A band-filling lower bound for the Kondo lattice model on the face-centred cubic lattice at n = 3/2

Spin-½ electrons move on an infinite three-dimensional lattice. Each site i also has a localized spin ½, labelled i′. The bond vectors, in the lattice basis, are (1,0,0), (0,1,0), (0,0,1), (1,0,−1), (1,−1,0), (0,1,−1). Each site has twelve bonds.

  H = −Σ_bonds t T_ij + Σ_sites J_K S_i·S_i′,

with T_ij = Σ_σ (c†_iσ c_jσ + h.c.), n_i = n_i↑ + n_i↓ and S_i the spin at i. Here t = 1 and J_K = 1. There are n = 3/2 electrons per site, and e is the ground-state energy per site. How well does Pauli's principle for composite fermions bound e?

Bounds are rounded outwards (lower ones down, upper ones up), and a tiny safety margin can shift even round values. Gaps and percentages come from the printed numbers.

All sites are equivalent, so a ground state averaged over lattice symmetries and spin rotations has ⟨n_iσ⟩ = 3/4. Let F_i = (S_i′·σ)c_i, with σ the Pauli matrices, and y = S_i·S_i′. Summed over spin, c†F = 2y and F†F = (3/4)n_i − 2y. The mean anticommutators are 1 for c and 3/4 − 2⟨y⟩ for F, with no cross term, and ⟨y⟩ ≥ −3/8 makes the latter at most 3/2. For any μ and λ, H − (μ − 3λ/4)N is a quadratic form in (c, F), and each level ε of the hopping matrix gives it the block [[ε − μ, 0.25 + λ/2], [0.25 + λ/2, λ]]. Since 0 ≤ A†A ≤ {A, A†} for any sum A of these operators, the matching block of occupations lies between 0 and diag(1, 3/2). Its least energy f is the sum of the negative eigenvalues of that diagonal matrix times the form's block. They solve E² − τE + D = 0, with τ the product's trace and D its determinant. With both spins,
  e ≥ 1.5μ − 1.125λ + 2 avg f(ε),
where avg is the mean over the levels.

The band is ε = −2 cos k₁ − 2 cos k₂ − 2 cos k₃ − 2 cos(k₁ − k₃) − 2 cos(k₁ − k₂) − 2 cos(k₂ − k₃). Let w sum the products of t over the walks of j steps from the origin to each site. By j:
    1: 1 on (−1,0,0), (−1,0,1), (−1,1,0), (0,−1,0), (0,−1,1), (0,0,−1), (0,0,1), (0,1,−1), (0,1,0), (1,−1,0), (1,0,−1), (1,0,0). Σw² = 12.
    2: 12 on (0,0,0); 4 on 18 sites; 2 on 24 sites; 1 on 12 sites. Σw² = 540.
    3: 48 on (0,0,0); 45 on 12 sites; 24 on 6 sites; 18 on 24 sites; 12 on 12 sites; 9 on 24 sites; 6 on 8 sites; 3 on 48 sites; 1 on 12 sites. Σw² = 42240.
    4: 540 on (0,0,0); 360 on 12 sites; 288 on 6 sites; 204 on 24 sites; 148 on 12 sites; 96 on 24 sites; 72 on 8 sites; 52 on 48 sites; 36 on 6 sites; 24 on 36 sites; 16 on 24 sites; 12 on 24 sites; 6 on 24 sites; 4 on 48 sites; 1 on 12 sites. Σw² = 4038300.
    5: 4320 on (0,0,0); 3520 on 12 sites; 2640 on 6 sites; 2080 on 24 sites; 1600 on 12 sites; 1240 on 24 sites; 960 on 8 sites; 710 on 48 sites; 480 on 6 sites; 405 on 12 sites; 370 on 24 sites; 280 on 24 sites; 220 on 24 sites; 160 on 24 sites; 115 on 48 sites; 100 on 24 sites; 50 on 48 sites; 40 on 12 sites; 30 on 24 sites; 25 on 24 sites; 20 on 24 sites; 10 on 48 sites; 5 on 48 sites; 1 on 12 sites. Σw² = 423550512.
The moment M_j = avg ε^j is (−1)^j w at the start, and M_2j = Σw². These and longer walks give M_1 = 0, M_2 = 12, M_3 = −48, M_4 = 540, M_5 = −4320, M_6 = 42240, M_7 = −403200 and M_8 = 4038300.

A site's |t| add up to 12, so x = ε/12 lies in [−1, 1], and any polynomial p(x) ≤ f there gives a bound. It suffices that p ≤ 0, p ≤ τ and p² − τp + D ≥ 0, which exact root isolation confirms. The mean of x^j is M_j/12^j.
  μ = 2.1, λ = 0: τ = ε − 2.1, D = −0.09375, p = −8.788x² + 9.076x − 2.367, and 3.15 + 2(−2.367 − 8.788 × 1/12) gives e ≥ −3.0487.
  μ = 2.6, λ = 0: τ = ε − 2.6, D = −0.09375, p = −14.135x⁴ − 17.739x³ − 5.448x² + 12.03x − 2.638, and 3.9 + 2(−2.638 − 5.448 × 1/12 − 17.739 × (−1/36) − 14.135 × 5/192) gives e ≥ −2.0347.
  μ = 2.8, λ = 0: τ = ε − 2.8, D = −0.09375, p = −28.634x⁶ − 61.731x⁵ − 44.801x⁴ − 11.609x³ − 0.354x² + 12.065x − 2.845, and 4.2 + 2(−2.845 − 0.354 × 1/12 − 11.609 × (−1/36) − 44.801 × 5/192 − 61.731 × (−5/288) − 28.634 × 55/3888) gives e ≥ −1.9042.
For the last, with each entry rounded from its exact value:
ε | τ | D | roots | f | p
−12 | −14.800 | −0.094 | −14.806, 0.006 | −14.806 | −15.359
−9 | −11.800 | −0.094 | −11.808, 0.008 | −11.808 | −11.818
−6 | −8.800 | −0.094 | −8.811, 0.011 | −8.811 | −8.833
−3 | −5.800 | −0.094 | −5.816, 0.016 | −5.816 | −5.824
0 | −2.800 | −0.094 | −2.833, 0.033 | −2.833 | −2.845
3 | 0.200 | −0.094 | −0.222, 0.422 | −0.222 | −0.275
6 | 3.200 | −0.094 | −0.029, 3.229 | −0.029 | −3.529
9 | 6.200 | −0.094 | −0.015, 6.215 | −0.015 | −32.814
12 | 9.200 | −0.094 | −0.010, 9.210 | −0.010 | −137.909

Upper bounds come from trial states. Uncorrelated sites, filled at random so as to minimize just the on-site terms, have energy −0.375. A Fermi sea among frozen local spins (a net spin of 0.02 per site) gives e ≤ −1.7078. Separate rods holding 5/12 of the bonds, in matrix-product states of bond dimension 50, give e ≤ −1.1186. A gap is the distance from a lower bound to −1.7078, relative to the energy −0.375 + 1.7078 = 1.3328 gained over the uncorrelated sites.

Higher degrees use longer walks:
highest degree allowed | μ | λ | lower bound | gap | seconds
2 | 2.1 | 0 | −3.0487 | 101% | 0.2
4 | 2.6 | 0 | −2.0347 | 25% | 0.2
6 | 2.8 | 0 | −1.9042 | 15% | 0.2
8 | 2.8 | −0.01 | −1.8868 | 13% | 0.2
12 | 2.87 | −0.01 | −1.8772 | 13% | 0.7
16 | 2.73 | −0.02 | −1.8672 | 12% | 0.8
24 | 2.7 | −0.01 | −1.8524 | 11% | 2

Bounding the two parts of H separately gives −1.7291 for the free band (at degree 24) and −0.375 for the on-site term, or −2.1041 together, a gap of 30%. The table's last row closes 64% of that. With λ = 0, which leaves out the identity for F†F, degree 24 gives −1.8593 in place of −1.8524.

Anderson's bound instead spreads one cell of H − μN over equivalent terms of an operator h on the sites 000 001 010 100, numbered from 1, and takes its lowest level over all particle numbers. Sites are named by position, so 100 is the site at (1,0,0). The best weights, at μ = 4.33, round to
  h = −6(T_12 + T_13 + T_14 + T_23 + T_24 + T_34)/6 + (S_1·S_1′ + S_2·S_2′ + S_3·S_3′ + S_4·S_4′)/4 − 4.33(n_1 + n_2 + n_3 + n_4)/4.
With 0, 1, 2, … electrons the lowest levels are about 0.00, −4.18, −8.17, −8.44, −8.72, −8.869, −8.870, −8.77, −8.66. The proved minimum gives e ≥ −8.8701 + 4.33 × 1.5 = −2.3751.
Below, J_K varies, and new upper bounds are from mean-field states.
J_K | separate parts | degree 24 | cluster | upper bound
0.25 | −1.8229 | −1.7382 | −2.0938 | −1.7006
0.5 | −1.9166 | −1.7645 | −2.1876 | −1.7023
1 | −2.1041 | −1.8524 | −2.3751 | −1.7078
2 | −2.4791 | −2.1146 | −2.7501 | −1.7508
4 | −3.2291 | −2.7654 | −3.5001 | −1.8857
The cluster never beats the degree-24 bound here.

Result: −1.8524 ≤ e ≤ −1.7078, a gap of 11%. The lower bound comes from band filling at degree 24, by a separate certificate that is not shown.